Young-diagram inequalities for the SU(4) trimerized chain

For each n ∈ ℤ, the sites aₙ, bₙ and cₙ have four states (colours), P swaps two sites, and

H = Σₙ [2 [P(aₙ, bₙ) + P(bₙ, cₙ)] + P(cₙ, aₙ₊₁)].

Bound the ground-state energy per cell, e, in exact rationals.

Bounds and percentage ranges are rounded outwards (lower ends down, upper ends up), but values after ≈ are rounded to the nearest. The gap and percentages come from the printed bounds.

Averaged over n, let x = ⟨P(aₙ, bₙ) + P(bₙ, cₙ)⟩/2 and y = ⟨P(cₙ, aₙ₊₁)⟩, so that e = 4x + y. A block here is two groups of sites, with one coupling inside each and one between them. The sum P(A) of all swaps in a group equals Σ(column − row) over the boxes of its Young diagram, which has at most four rows and is written by row lengths. The swaps across are P(A; B) = P(A ∪ B) − P(A) − P(B), and α⊗β → γ gives the diagrams of A, B and A ∪ B. A block's lowest level, averaged over its images under the lattice's symmetries, is a linear inequality on the means, and a linear program combines these.

Single bonds give x ≥ −1 and y ≥ −1, so e ≥ −4 − 1 = −5. Such blocks of three, four, five or six gain nothing in x and y alone.

Bring in the uncoupled p = ⟨P(bₙ, aₙ₊₁) + P(cₙ, bₙ₊₁)⟩/2, which must cancel in the end:
- 2P(b₁, a₂; c₁) − P(b₁, a₂) is least for [11]⊗[1] → [111], at 2(−3 + 1) − (−1) = −3, tied with [2]⊗[1] → [21], so 2x + 2y − p ≥ −3.
- P(c₁, a₂, c₂, a₃; b₂) is least for [211]⊗[1] → [2111], at −5 + 2 = −3, so x + p ≥ −3/2.
Then e = (5/2)x + (1/2)(2x + 2y − p) + (1/2)(x + p) ≥ −5/2 − 3/2 − 3/4 = −19/4 = −4.75. An optimal point is x = −1, y = −3/4, p = −1/2.

Bring in the uncoupled q = ⟨P(aₙ, cₙ)⟩ and r = ⟨P(aₙ, aₙ₊₁) + P(cₙ, cₙ₊₁)⟩/2, which must cancel in the end:
- 3P(a₁, b₁, a₂; c₁) − P(a₁, b₁, a₂) is least for [111]⊗[1] → [1111], at 3(−6 + 3) − (−3) = −6, tied with [21]⊗[1] → [211] and [3]⊗[1] → [31], so 2x + 3y − p + 3q − r ≥ −6.
- P(a₁, b₁, b₂, c₂; c₁, a₂) is least for [211]⊗[2] → [2211], at −5 + 2 − 1 = −4, tied with [22]⊗[11] → [2211], [22]⊗[2] → [222] and [31]⊗[11] → [3111], so x + p + q + r ≥ −2.
- 2P(a₁, c₁; b₁) − P(a₁, c₁) is least for [11]⊗[1] → [111], at 2(−3 + 1) − (−1) = −3, tied with [2]⊗[1] → [21], so 4x − q ≥ −3.
- 2P(a₁, a₂; c₁) − P(a₁, a₂) is least for [11]⊗[1] → [111], at 2(−3 + 1) − (−1) = −3, tied with [2]⊗[1] → [21], so 2y + 2q − r ≥ −3.
Then e = (7/31)(2x + 2y − p) + (1/31)(2x + 3y − p + 3q − r) + (8/31)(x + p + q + r) + (25/31)(4x − q) + (7/31)(2y + 2q − r) ≥ −21/31 − 6/31 − 16/31 − 75/31 − 21/31 = −139/31 ≈ −4.4839. An optimal point is x = −29/31, y = −23/31, p = −11/31, q = −23/31, r = 1/31.

All two-group blocks of up to six among seven consecutive sites (ordered a₁, b₁, c₁, a₂, …), with 12 unknowns, stay at −139/31. The uncoupled p, q and r were picked with hindsight, by trying subsets of the means in this program's certificate.

From above, take products of antisymmetrized blocks. A swap is −1 inside one, and between blocks its mean is the chance of equal colours. Periods of 1, 2, 3 and 4 cells were searched.
- Single sites, repeated every cell: give colour 1 to a₁, colour 2 to b₁ and colour 3 to c₁. Then x = 0 and y = 0, so e ≤ 0.
- Pairs, repeated every four cells: antisymmetrize a₁b₁ in colours {1, 2}, c₁a₂ in colours {3, 4}, b₂c₂ in colours {1, 2}, a₃b₃ in colours {3, 4}, c₃a₄ in colours {1, 2} and b₄c₄ in colours {3, 4}. Then x = (−4×1 + 4×0)/8 = −1/2 and y = (−2×1 + 2×0)/4 = −1/2, so e ≤ −5/2 = −2.5.
- Up to four sites, repeated every two cells: antisymmetrize a₁b₁c₁ in colours {1, 2, 3} and a₂b₂c₂ in colours {1, 2, 4}. Then x = −1 and y = 2/9, so e ≤ −34/9 ≈ −3.7778.

Numerically, weighted clusters of 8 sites certify e ≥ −4.382 (0.9 s for the best cluster tried), and a matrix-product state of bond dimension 32 certifies e ≤ −4.215 (4 s). The gap between the rational bounds −139/31 and −34/9 is 0.706, about 13% of the best upper bound's depth below the infinite-temperature energy of 1.25. By the numerical bounds, the rational lower bound's own error is 14 to 39% of that gap.

The matrix-product state has x = −0.918, y = −0.542, p = −0.142, q = −0.697 and r = 0.162 (uncertified).